Boundary terms in a cluster bound for the spinless t–V model on a chain with triangles, four-rings, hexagons and four sites per cell at n = 1/4

Spinless fermions move on an infinite one-dimensional lattice with sites A, B, C and D in each cell. Each cell's bonds, with the far end's cell offset in brackets, are of five types:
  α: A–C
  β: B–C, C–D
  γ: B–D
  δ: A–A(1)
  ζ: B–B(1), D–D(1)
Coordination numbers are 3 for A and C, and 4 for B and D.

  H = Σ_bonds [−t T_ij + V n_i n_j],

with T_ij = c†_i c_j + h.c. and n_i = c†_i c_i. Here t = 1 and V = 1.5. There are n = 1/4 fermions per site, or 1 per cell, and e is the ground-state energy per site.

Take the cluster A0 A1 B1 C1 D1 B2 C2 D2, with sites numbered 1 to 8 in that order. Sites are named by position, so B1 is site B of cell 1. Which equalities between the means of equivalent operators raise its lower bound on e most, once the weights of H's own terms are optimized?

Bounds are rounded outwards (lower ones down, upper ones up). Gaps and percentages come from the printed numbers.

Averaging a ground state over the lattice's symmetries keeps its energy and gives equivalent terms equal means. The equivalent sites are B ~ D. So if a cluster operator h has the same total coefficient, for each type of term, as one cell of H − μ Σ n_i, then 4e − μ = ⟨h⟩, which is at least the lowest level λ of h over all sectors of particle number. Each bound has its own best μ, and a cluster's means refer to a mixture of the lowest states of h with the right density. The cluster has the bonds α 24, β 34 45 67 78, γ 35 68, δ 12, ζ 36 58. Equal weights give
  h = −(T_12 + T_24 + T_36 + T_58) − 0.5(T_34 + T_35 + T_45 + T_67 + T_68 + T_78) + 1.5(n_1 n_2 + n_2 n_4 + n_3 n_6 + n_5 n_8) + 0.75(n_3 n_4 + n_3 n_5 + n_4 n_5 + n_6 n_7 + n_6 n_8 + n_7 n_8) − μ[0.5(n_1 + n_2 + n_3 + n_4 + n_5 + n_6 + n_7 + n_8)],
and e ≥ −0.7785 at μ ≈ −0.17. The largest sector has 70 states. Some of the means that should agree are (uncertified)
  T_34 0.187, T_67 0.329;
  n_3 n_4 0.028, n_6 n_7 0.0003;
  T_35 0.374, T_68 0.518;
  n_1 0.276, n_2 0.491;
  n_3 0.187, n_6 0.259;
  n_4 0.233, n_7 0.107.
The optimized weights, at μ = −1.68, round to
  h = −T_24 − 1.78(T_34 + T_45)/2 − 0.22(T_67 + T_78)/2 − 0.38 T_35 − 0.62 T_68 − T_12 − 2(T_36 + T_58)/2 + 1.5 n_2 n_4 + 2.22(n_3 n_4 + n_4 n_5)/2 + 0.78(n_6 n_7 + n_7 n_8)/2 + 0.75 n_3 n_5 + 0.75 n_6 n_8 + 1.5 n_1 n_2 + 3(n_3 n_6 + n_5 n_8)/2 + 0.68 n_1 + n_2 + 1.74(n_3 + n_5)/2 + 1.62(n_6 + n_8)/2 + 1.86 n_4 − 0.18 n_7.
With 0, 1, 2, … fermions the lowest levels are about 0.00, −1.05, −1.290, −1.285, −0.37, 1.96, 5.70, 10.59, 17.22. The proved minimum gives e ≥ [−1.2903 − 1.68]/4 ≥ −0.7426.

Upper bounds come from trial states. Uncorrelated sites, filled at random, have energy 21/128. A Hartree–Fock state in a doubled cell (densities that differ by up to 0.16 on equivalent sites) gives e ≤ −0.5504. Matrix-product states of bond dimension 16, 40 and 100 give e ≤ −0.5593, −0.5617 and −0.5622. A gap is the distance from a lower bound to −0.5622, relative to the energy 21/128 + 0.5622 ≈ 0.7263 gained over the uncorrelated sites.

If operators F and G are equivalent in the lattice, a multiple of F − G may be added to h, and the best one forces ⟨F⟩ = ⟨G⟩. Below, operators are averaged over the permutations generated by (3 5)(6 8). For the five types of operator whose means disagree most, among simple ones on up to three orbitals, imposing just the most violated relation gives
  T_14 − T_27, with mean 0.672: e ≥ −0.7242;
  n_3 T_14 − n_6 T_27, with mean 0.117: e ≥ −0.7263;
  T_13 − T_26, with mean 0.109: e ≥ −0.7400;
  n_7 T_26 − n_4 T_13, with mean 0.068: e ≥ −0.7290;
  n_1 T_34 − n_2 T_67, with mean 0.005: e ≥ −0.7425.
Each step below makes such trials and keeps the best, reoptimizing all coefficients. An arrow is a translation, and ~ another symmetry.
step | F | G | their sites | ⟨F⟩, ⟨G⟩ before | both after | lower bound | its rise as a share of the starting gap
1 | T_14 | T_27 | A0 C1 → A1 C2 | 0.336, −0.336 | 0.243 | −0.7242 | 10%
2 | T_37 | T_46 | B1 C2 ~ C1 B2 | 0.232, 0.180 | 0.199 | −0.7218 | 1.3%
3 | T_26 | T_13 | A1 B2 → A0 B1 | −0.019, −0.088 | −0.054 | −0.7184 | 1.9%
4 | n_1 T_34 | n_2 T_67 | A0 B1 C1 → A1 B2 C2 | 0.109, 0.099 | 0.105 | −0.7181 | 0.2%

Optimizing the weights of H's terms imposes 7 relations and gives −0.7426. Whole families add to that:
family | more relations | lower bound | share of that gap closed
+ T_ij | 3 | −0.7184 | 13%
+ n_k T_ij | 21 | −0.7197 | 13%
+ n_i n_j | 3 | −0.7425 | 0.1%
+ the families on up to two orbitals together | 6 | −0.7181 | 14%
+ the families on up to three orbitals together | 35 | −0.7181 | 14%
The single families' largest mismatches at the optimized weights are T_14 0.336 against T_27 −0.336; n_3 T_14 0.058 against n_6 T_27 −0.059; n_1 n_4 0.034 against n_2 n_7 0.031.
The family n_k n_i n_j, with eight relations, gains next to nothing alone and has no row. The last row took <0.1 s from a warm start, and the four chosen relations reach 100% of its gain over their starting point.

The gap 0.1559 of the best bound splits among the terms of H by the difference of their uncertified means:
term | coefficient per site | mean in the bound | in the best trial state | part of the gap
T_ij on α bonds | −0.25 | 0.246 | 0.313 | −0.017
n_i n_j on α bonds | 0.375 | 0.018 | 0.027 | 0.003
T_ij on β bonds | −0.5 | 0.190 | 0.406 | −0.108
n_i n_j on β bonds | 0.75 | 0.007 | 0.011 | 0.003
T_ij on γ bonds | −0.25 | 0.457 | 0.459 | −0.001
n_i n_j on γ bonds | 0.375 | 0.000 | 0.00005 | 0.00002
T_ij on δ bonds | −0.25 | 0.926 | 0.417 | 0.127
n_i n_j on δ bonds | 0.375 | 0.000 | 0.019 | 0.007
T_ij on ζ bonds | −0.5 | 0.456 | 0.219 | 0.119
n_i n_j on ζ bonds | 0.75 | 0.000 | 0.030 | 0.023

Result: −0.7181 ≤ e ≤ −0.5622, a gap of 21%. The lower bound comes from step 4, by a separate certificate that is not shown. The best mean-field energy found, −0.5504, is too high by 0.0118 to 0.1677.